Sturmian bounds for BeH₄⁷⁺ as a piece of the body-centred cubic lattice

Nuclei 1–5, of charges 1, 1, 4, 1, 1, are fixed at (0,1,1), (1,0,0), (2,1,1), (3,0,2) and (3,2,2), in units of 1.5/√3. An electron in ℝ³, at distances r₁, …, r₅ from them, has H = −½Δ − 1/r₁ − 1/r₂ − 4/r₃ − 1/r₄ − 1/r₅ in atomic units. We enclose its ground energy E.

Bounds are rounded outwards (lower ones down, upper ones up), and the ratios Mv/v up for E's lower bound and down for its upper one. Gaps and percentages of −E come from the printed bounds.

The point group is C₁, and no two sites are equivalent. The table gives the distances Rᵢⱼ, the potential of the other charges Zⱼ, and ⟨H⟩ (rounded up) in each nucleus's own 1s orbital. Distances, overlaps and matrices are shown rounded, but used unrounded.
site | to 1 | to 2 | to 3 | to 4 | to 5 | Σ Zⱼ/Rᵢⱼ | 1s energy
1 | 0 | 1.5 | 1.73 | 2.87 | 2.87 | 3.67 | −3.88
2 | 1.5 | 0 | 1.5 | 2.45 | 3 | 4.07 | −4.14
3 | 1.73 | 1.5 | 0 | 1.5 | 1.5 | 2.58 | −10.5
4 | 2.87 | 2.45 | 1.5 | 0 | 1.73 | 4.00 | −4.10
5 | 2.87 | 3 | 1.5 | 1.73 | 0 | 3.93 | −4.03
Site 3 gives E ≤ −10.5, and merging all 8 units of charge gives E ≥ −32.

In the inner product of −½Δ + k²/2, k/rᵢ = Σₙ Pᵢₙ/n, where Pᵢₙ projects on the n² Sturmians of shell n about site i (hydrogen orbitals, all with exponent k). So H ≥ −k²/2 exactly when K = Σ ZᵢPᵢₙ/n is at most k (Birman–Schwinger). Past shell N, replacing 1/n by 1/(N+1) raises K and gives a lower bound on E, while replacing it by 0 gives an upper bound. As Σₙ Pᵢₙ = 1, either leaves a finite matrix.

For N = 1, K ≤ 4 + ½Σ ZᵢPᵢ₁, and that sum's nonzero eigenvalues are those of Mᵢⱼ = S(Rᵢⱼ)Zⱼ, with the overlap S(R) = (1+kR)e^(−kR). For a positive v, the top one lies between the least and greatest (Mv)ᵢ/vᵢ (Collatz–Wielandt). At k = 6.1, S(1.5) = 0.0011 and the rest are under 0.0005. With v = 1 the greatest ratio is 4.004. So K ≤ 4 + 4.004/2 ≤ 6.1, and E ≥ −18.605.
For the upper bound, K ≥ Σ ZᵢPᵢ₁. At k = 3.95, S(1.5) = 0.019, S(1.73) = 0.0084, S(2.45) = 0.00067 and the rest are under 0.0005. With v = 1 on {3} alone the least ratio is 4.000. So K reaches 4.000 ≥ 3.95, and E ≤ −7.80125.

More shells, with k tuned, give these bounds in interval arithmetic.
N | functions | tail 8/(N+1) | lower | upper | gap/(−E) | time
1 | 5 | 4 | −18.1 | −8.0 | 97% | 40 ms
2 | 25 | 8/3 | −14.3 | −8.0 | 61% | 30 ms
3 | 70 | 2 | −12.6 | −8.3 | 41% | 50 ms
4 | 150 | 8/5 | −11.7 | −9.0 | 26% | 80 ms
6 | 455 | 8/7 | −11.0 | −9.9 | 11% | 0.3 s
8 | 1020 | 8/9 | −10.79 | −10.27 | 5.0% | 2.0 s
10 | 1925 | 8/11 | −10.71 | −10.39 | 3.1% | 6.9 s
From N = 6 to 10 the gap falls like N^−2.4. At N = 10 the printed upper bound still doesn't beat site 3's single orbital, −10.5. An uncertified Ritz calculation in 269 Gaussians gives −10.58.

A cut only misprices the weight beyond it. Here, uncertified, are the N = 10 trial state's weights ⟨Pᵢₙ⟩ in percent, the Gaussians' ⟨1/rᵢ⟩ = −∂E/∂Zᵢ, and the same derivative of the N = 2 lower bound.
site | n=1 | 2 | 3 | 4 | 5 | 6 | 7 | n>7 | ⟨1/rᵢ⟩ | at N=2
1 | <0.1 | 0.1 | 1.6 | 8.6 | 19.9 | 19.5 | 10.6 | 39.7 | 0.578 | 1.78
2 | <0.1 | 0.6 | 4.9 | 17.1 | 23.9 | 13.9 | 8.8 | 30.8 | 0.668 | 1.78
3 | 97.1 | 2.9 | <0.1 | <0.1 | <0.1 | <0.1 | <0.1 | <0.1 | 4.00 | 5.33
4 | <0.1 | 0.6 | 5.0 | 17.3 | 23.9 | 13.7 | 8.7 | 30.8 | 0.669 | 1.78
5 | <0.1 | 0.6 | 4.9 | 17.0 | 23.9 | 14.0 | 8.8 | 30.8 | 0.667 | 1.78
So ⟨−½Δ⟩ ≈ −10.58 + 0.578 + 0.668 + 4×4.00 + 0.669 + 0.667 ≈ 8.0. Cutting only some sites from 6 shells to 2 drops the lower bound from −11.00 to −11.76 for {1} (7.3% of −E), −11.70 for {2} (6.7%), −11.70 for {4} (6.7%), −11.70 for {5} (6.7%) and −11.00 for {3} (the same to these digits).

Changing the charge of {5}, at N = 6:
charge | E
0.25 | [−10.43, −9.57]
0.5 | [−10.62, −9.71]
0.75 | [−10.81, −9.84]
1 | [−11.0, −9.9]
1.25 | [−11.2, −10.1]
1.5 | [−11.4, −10.2]
E is concave in it, with slope −⟨1/r₅⟩. So the chords from 1 to 0.25 and 1.5 prove only ⟨1/r₅⟩ ≤ 3.00.